Is Seidl's plan optimal for four particles with a Gaussian repulsion?

On a continuous line, the unit cells from x = 0 to 12 have constant densities ρ = A 0.1, B 0.15, C 0.15, D 0.2, E 0.3, F 0.4, G 0.5, H 0.45, J 0.4, K 0.4, L 0.45, M 0.5. Pairs at distance d repel with w = exp(−d²/12.25). V is the least mean repulsion of any plan, a joint distribution of the 4 positions with density ρ.

Bounds on V are rounded outwards (lower ones down, upper ones up), and percentages come from the printed numbers. Numbers after “at least” are rounded down, and those after “within” up, as is the constant κ.

With ∫xρ = 29.2 and ∫x²ρ ≈ 249.433, the mean d² of a pair is at most (2/3)(249.433 − 852.64/4) ≈ 24.18, which would need a fixed centre of mass. As w is falling and convex in d², V ≥ 0.833.

The running totals of ρ are 0.1, 0.25, 0.4, 0.6, 0.9, 1.3, 1.8, 2.25, 2.65, 3.05, 3.5, 4. Seidl's plan puts particles where they reach t, t + 1, t + 2 and t + 3, for t uniform in (0, 1), moving linearly through
t | positions | repulsion, at the unrounded positions
0 | 0, 5.25, 7.44, 9.88 | 1.583
0.05 | 0.5, 5.38, 7.56, 10 | 1.628
0.1 | 1, 5.5, 7.67, 10.11 | 1.691
0.25 | 2, 5.88, 8, 10.44 | 1.837
0.3 | 2.33, 6, 8.13, 10.56 | 1.895
0.4 | 3, 6.2, 8.38, 10.78 | 2.020
0.5 | 3.5, 6.4, 8.63, 11 | 2.107
0.6 | 4, 6.6, 8.88, 11.2 | 2.210
0.65 | 4.17, 6.7, 9, 11.3 | 2.233
0.8 | 4.67, 7, 9.38, 11.6 | 2.301
0.9 | 5, 7.22, 9.63, 11.8 | 2.350
1 | 5.25, 7.44, 9.88, 12 | 2.366
Integrating over t gives V ≤ 2.05761. The plan would be optimal if w were convex in d, but w is concave below d ≈ 2.47. The tangent at d = 3.93 stays under w down to 0, and using it on that stretch makes w convex and gives V ≥ 1.88430. The two differ because neighbours come within 2.13.

A plan on cell centres becomes a continuous one, with the same distances, when all particles slide together across their cells. This one gives V ≤ 2.078:
probability | cells | d | repulsion, rounded
0.1 | AFHL | 5, 7, 10, 2, 5, 3 | 0.130 + 0.018 + 0.0003 + 0.721 + 0.130 + 0.480 ≈ 1.479
0.05 | BFJL | 4, 7, 9, 3, 5, 2 | 0.271 + 0.018 + 0.001 + 0.480 + 0.130 + 0.721 = 1.621
0.05 | BFKK | 4, 8, 8, 4, 4, 0 | 0.271 + 0.005 + 0.005 + 0.271 + 0.271 + 1.000 = 1.823
0.05 | BGHL | 5, 6, 9, 1, 4, 3 | 0.130 + 0.053 + 0.001 + 0.922 + 0.271 + 0.480 = 1.857
0.15 | CGJM | 4, 6, 9, 2, 5, 3 | 0.271 + 0.053 + 0.001 + 0.721 + 0.130 + 0.480 = 1.656
0.1 | DGJM | 3, 5, 8, 2, 5, 3 | 0.480 + 0.130 + 0.005 + 0.721 + 0.130 + 0.480 = 1.946
0.1 | DHHM | 4, 4, 8, 0, 4, 4 | 0.271 + 0.271 + 0.005 + 1.000 + 0.271 + 0.271 = 2.089
0.15 | EGKL | 2, 5, 6, 3, 4, 1 | 0.721 + 0.130 + 0.053 + 0.480 + 0.271 + 0.922 = 2.577
0.05 | EGKM | 2, 5, 7, 3, 5, 2 | 0.721 + 0.130 + 0.018 + 0.480 + 0.130 + 0.721 = 2.200
0.1 | EHJM | 3, 4, 7, 1, 4, 3 | 0.480 + 0.271 + 0.018 + 0.922 + 0.271 + 0.480 = 2.442
0.1 | FFKL | 0, 4, 5, 4, 5, 1 | 1.000 + 0.271 + 0.130 + 0.271 + 0.130 + 0.922 = 2.724

For a lower bound, take any plan and round each coordinate up or down at random, independently and without bias, to a mesh of spacing h. That adds a variance of h²/6 on average, so if w″ ≤ κ the repulsion rises by at most κh²/6 for each pair, or κh² in all. Here w″ peaks at d² = 18.375, and κ = 0.0729 suffices. Whatever the plan, each cell's weight goes equally to its ends, giving node occupations m. So for any potential u on the nodes, the rounded plan costs at least the mesh bound, Σmu + min(repulsion − Σu), minimized over all their configurations. For h = 1, with an optimal u rounded:
x = 0, 1, 2, 3, 4, 5, 6, 7, 8, 9, 10, 11, 12: m = 0.05, 0.125, 0.15, 0.175, 0.25, 0.35, 0.45, 0.475, 0.425, 0.4, 0.425, 0.475, 0.25; u = 0, 0.155, 0.332, 0.593, 0.905, 1.3, 1.512, 1.673, 1.687, 1.639, 1.432, 1.077, 0.682
Rounded down, Σmu is 4.9925 and the minimum is −2.9531, with particles at 4, 7, 9 and 12.

Finer meshes, with upper bounds from sliding plans across cells of side h (the best of which stands for V in gap/V), give
h | nodes | mesh bound | κh², rounded up | V ≥ | V ≤ | gap/V | time
1 | 13 | 2.039 | 0.073 | 1.966 | 2.078 | 5.5% | 0.01 s
1/2 | 25 | 2.0485 | 0.0183 | 2.0302 | 2.0557 | 1.2% | 0.04 s
1/4 | 49 | 2.0485 | 0.0046 | 2.0439 | 2.0508 | 0.34% | 0.3 s
1/8 | 97 | 2.04874 | 0.00114 | 2.04760 | 2.04935 | 0.085% | 3 s

In the finest mesh plan, particles can coincide, and the centre of mass has variance 0.50, against 0.73 in Seidl's. A particle's mean distance to its nearest neighbour, by its cell, is (uncertified)
cell | A | B | C | D | E | F | G | H | J | K | L | M
Seidl's plan | 4.88 | 4.19 | 3.55 | 2.90 | 2.40 | 2.17 | 2.25 | 2.20 | 2.20 | 2.24 | 2.43 | 2.25
mesh plan | 4.96 | 4.41 | 3.85 | 3.29 | 2.44 | 1.29 | 1.96 | 1.66 | 1.97 | 1.20 | 2.18 | 2.70

The best of these bounds are 2.04760 ≤ V ≤ 2.04935, so Seidl's plan is too high by at least 0.40%. Changing the range in w = exp(−d²/s), and taking the better of the mesh h = 1/8 and the bounds from Seidl's plan:
s | V ≥ | V ≤ | Seidl's plan | which is
1 | 0.01344 | 0.01345 | 0.01345 | optimal, as the tangent at d = 1.13 leaves w unchanged at all its distances
4 | 0.68000 | 0.68062 | 0.68062 | within 0.092%, but not proved optimal
30.25 | 3.3698 | 3.3709 | 3.4244 | too high by at least 1.5%
110.25 | 4.9281 | 4.9287 | 4.9845 | too high by at least 1.1%